Extinction rate of a population with threshold infection, drift and coalescence

Each site of an infinite chain is empty (0) or holds a particle (1). Strings of adjacent sites change as follows:
1 → 0 at rate 1
100 → 110, 001 → 011 and 101 → 111 at rate 0.75 each
01 → 10 at rate 0.75
11 → 10 and 11 → 01 at rate 0.5 each
Bound the gap α above the empty state: the supremum of the rates at which the mean particle number decays exponentially from every finite start.

Bounds are rounded outwards (lower ones down, upper ones up). The percentage width comes from the printed bounds.

Let [w] count the occurrences of a pattern w, with * for any site, and let a prime denote the expected rate of change. Empty sites can be eliminated, as in [10] = [1] − [11]. Then
[1]′ = 0.5[1] − 2.5[11] − 0.75[1*1] + 0.75[111]
[11]′ = 1.5[1] − 5.25[11] + 0.75[1*1] − [111]
[1*1]′ = 2.25[11] − 3.5[1*1] − 2.5[111] + 2.25[1**1] − 2.75[1*11] − 1.25[11*1] + 1.5[1111]
[111]′ = 1.5[11] + 0.75[1*1] − 8[111] + 0.75[11*1] − [1111]

Lower bounds. These equations need not close. It is enough to find a combination F, at least a multiple of the particle number, with F′ ≤ −γF in every finite configuration; then α ≥ γ.
- F = [1] has F′ = 0.5[1] − 2.5[11] − 0.75[1*1] + 0.75[111]. On the configurations 1, 11, 101, 111, 1001, 1011, 1101, 1111, −F′/F is −0.50, 0.75, −0.13, 1.17, −0.50, 0.58, 0.58, 1.38. In general −F′ + 0.5F = 2.5[11] + 0.75[101] ≥ 0, which does not show decay.
- F = 15[1] − 7[11] = 8[1] + 7[01] has F′ = −3[1] − 0.75[11] − 16.5[1*1] + 18.25[111]. On the configurations 1, 11, 101, 111, 1001, 1011, 1101, 1111, −F′/F is 0.20, 0.29, 0.75, 0.28, 0.20, 0.69, 0.69, 0.28. In general −F′ − 0.2F = 0.4[11] + 1.75[011] + 16.5[101] ≥ 0, so α ≥ 0.2.
- F = 50[1] − 28[11] − 13[1*1] + 12[111] = 21[1] + 16[01] + 13[001] + [011] has F′ = −17[1] + 10.75[11] − 4[1*1] + 2[111] − 29.25[1**1] + 35.75[1*11] + 25.25[11*1] − 31.5[1111]. On the configurations 1, 11, 101, 111, 1001, 1011, 1101, 1111, −F′/F is 0.34, 0.32, 0.44, 0.34, 0.63, 0.35, 0.44, 0.35. In general −F′ − 0.32F = 0.105[1] + 2.555[101] + 1.175[111] + 0.895[0100] + 0.25[0111] + 29.25[1001] + 6.5[1010] + 3.105[1101] ≥ 0, so α ≥ 0.32.

Upper bounds. Ending the process once its particles span more than 3 sites only speeds the decay. The shapes 1, 11, 101, 111 then have the generator G = [[−2.5,1.5,0,0], [3,−5.25,0.75,1.5], [2,0.75,−5.75,0.75], [0,3,2,−7.25]]. The vector f = (38, 40, 26, 27) has −Gf = (35, 36, 23.25, 23.75) ≤ 0.922f, so α ≤ 0.922. Widths 2, 4, 6, 9, 12 with f optimized give 1.35, 0.701, 0.515, 0.427, 0.401 (the last in 5 s).

An F with F′ ≥ −γF likewise gives α ≤ γ. Linear programs over the patterns up to each length, verified in integers, give:
length | α ≥ | α ≤ | seconds
1 | fails (≈ −0.50) | 2.00 | 0.2
2 | 0.208 | 1.05 | 0.2
3 | 0.337 | 0.687 | 0.2
4 | 0.373 | 0.544 | 0.2
5 | 0.382 | 0.480 | 0.3
6 | 0.386 | 0.445 | 0.7
8 | 0.388 | 0.412 | 12

So 0.388 ≤ α ≤ 0.401, a width of 3.2% of the upper bound. Of the lengths tried, 2 is the first to prove exponential extinction.